Delsarte–Yudin and Cohn–Woo three-point bounds for 33 particles on the sphere S⁷ with the Yukawa repulsion exp(−3r)/r

N = 33 classical particles lie on the unit sphere in ℝ⁸, and r is the chord between two. The energy E sums exp(−3r)/r over all 528 pairs, and E₀ is its minimum.

Bounds are rounded outwards (lower ones down, upper ones up). The percentages that pairs and triples leave or close come from the printed bounds.

Write exp(−3r)/r as f(t), with t = x·y = 1 − r²/2. The zonal polynomials of S⁷ are P₁ = t, P₂ = (8t² − 1)/7, P₃ = (10t³ − 3t)/7, P₄ = (40t⁴ − 20t² + 1)/21, … By the addition theorem, each structure factor S_k = 1 + (2/33) Σ_pairs P_k(t) is a sum of squares. For h = Σ c_k P_k,
E = 544.5 c₀ − 16.5 h(1) + Σ_pairs (f − h) + 16.5 Σ_(k≥1) c_k S_k,
so E₀ ≥ 544.5 c₀ − 16.5 h(1) if h ≤ f and c₁, c₂, … ≥ 0.

Where should h touch f? The uniform moments are ⟨t^j⟩ = 0, 1/8, 0, 3/80, … If S₁ to S_m vanished, a particle's 32 partners would have Σ t^j = 33⟨t^j⟩ − 1 = −1, 25/8, −1, 19/80, … up to j = m. Rule m, the Gauss or Radau quadrature for these sums, puts w partners at each root t of a polynomial. As f's derivatives are nonnegative, its Hermite interpolant there is an h ≤ f. Each has c_k ≥ 0, and proves E₀ ≥ 16.5 Σ w f. The last column is the rule's own 1 + Σ w P_(m+1)(t), which no real configuration can make negative. All entries are calculated from the unrounded t and w.
m | polynomial | t (w) | f(t) | lower bound | S_(m+1)
1 | 32t + 1 | −1/32 (32) | 0.009369 | 4.94 | −3.5
2 | (t + 1)(248t − 17) | −1 (2.99), 0.069 (29.01) | 0.001239, 0.01221 | 5.904 | −2.8
3 | 192t² + 56t − 17 | −0.477 (10.47), 0.186 (21.53) | 0.003352, 0.01703 | 6.6291 | 0.63
At m = 4 the rule needs w = −1.2 at t = −1. Rule 3 has S₅ = 2.0, S₆ = 1.2, S₇ = 0.41, S₈ = 0.99, S₉ = 1.2, and nothing negative up to k = 16, so by duality those degrees add nothing.

For an explicit h of degree 3, round the nodes to −0.5, −0.5, 0.2, 0.2 (doubled where h is tangent). Calculated unrounded and shown to 7 decimals, f's divided differences are
order 0: 0.0031973, 0.0031973, 0.017779, 0.017779
order 1: 0.0066036, 0.0208311, 0.0532786
order 2: 0.020325, 0.0463536
order 3: 0.0371836
h = 0.0031973 + 0.0066036(t + 0.5) + 0.020325(t + 0.5)² + 0.0371836(t + 0.5)²(t − 0.2)
= 0.0097211 + 0.0287878t + 0.0500719t² + 0.0371836t³
= 0.0159801 + 0.0399429 P₁ + 0.0438129 P₂ + 0.0260285 P₃.
Here f − h = (t + 0.5)²(t − 0.2)² f⁽⁴⁾(ξ)/24 ≥ 0, h(1) = 0.125764 and E₀ ≥ 6.626.

Could real particles follow rule 3? Call its shells A, B. The polynomials ℓ_a = Σ ℓ_ak P_k that are 1 on shell a and 0 on the others are 0.28 − 1.5089 P₁, 0.72 + 1.5089 P₁. Sums of their products would be uniform averages, so a pair in shell c, at t, would carry 33 Σ ℓ_ak ℓ_bk P_k(t)/n_k − ℓ_a(1)δ_bc − ℓ_b(1)δ_ac triangles with the other sides a and b, where n_k = 1, 8 counts harmonics. The table uses the unrounded t and ℓ.
ab on c | Gram determinant | count
AA on A | 0.099 | 0.563
AB on A | 0.595 | 8.905
BB on A | 0.671 | 12.628
AA on B | 0.595 | 4.329
AB on B | 0.671 | 6.139
BB on B | 0.909 | 14.394
The counts aren't all integers. About one particle, each of its B partners would see others at azimuthal cosines −0.53 (×6.139), 0.157 (×14.394), so (from the unrounded values) their structure factors on S⁶ would start 0, 0, 0.21, 0.96, 1.89, 0.91.

For three distinct particles x, y, z let u = x·y, v = x·z, p = y·z − uv and q = (1 − u²)(1 − v²). The zonal polynomials of the azimuths about x become Q₀ = 1, Q₁ = p, Q₂ = (7p² − q)/6, Q₃ = (3p³ − pq)/2, Q₄ = (33p⁴ − 18p²q + q²)/16, Q₅ = (143p⁵ − 110p³q + 15pq²)/48, … Averaged over triples, M_k[i, j] = 31⟨u^i v^j Q_k⟩ + ⟨u^(i+j) (1 − u²)^k⟩ is positive semidefinite, by the same addition theorem, and the Gram determinant requires q ≥ p². A semidefinite program adds this up to total degree D, and interval arithmetic verifies its bound.
D | moments | nearest shells t (w) with w > 0.06, uncertified | lower bound | seconds
6 | 22 | −0.48 (10.5), 0.19 (21.5) | no gain | 0.3
8 | 40 | −0.48 (10.5), 0.19 (21.5) | no gain | 0.4
10 | 66 | −0.48 (10.5), 0.19 (21.5) | no gain | 0.8
12 | 101 | −0.48 (10.5), 0.19 (21.5) | no gain | 1.8

The best of 1000 numerical descents has, numerically, 9 kinds of site, with t from −0.646 to 0.302. Its verified energy gives 6.6291 ≤ E₀ ≤ 6.7111. Random positions average 10.960, so the correlation energy (the amount that the upper bound saves) is 4.249. Pairs alone leave 1.9% of the correlation energy. Triples close 0% of that at D = 6, 0% at D = 8, 0% at D = 10 and 0% at D = 12, leaving 1.9%.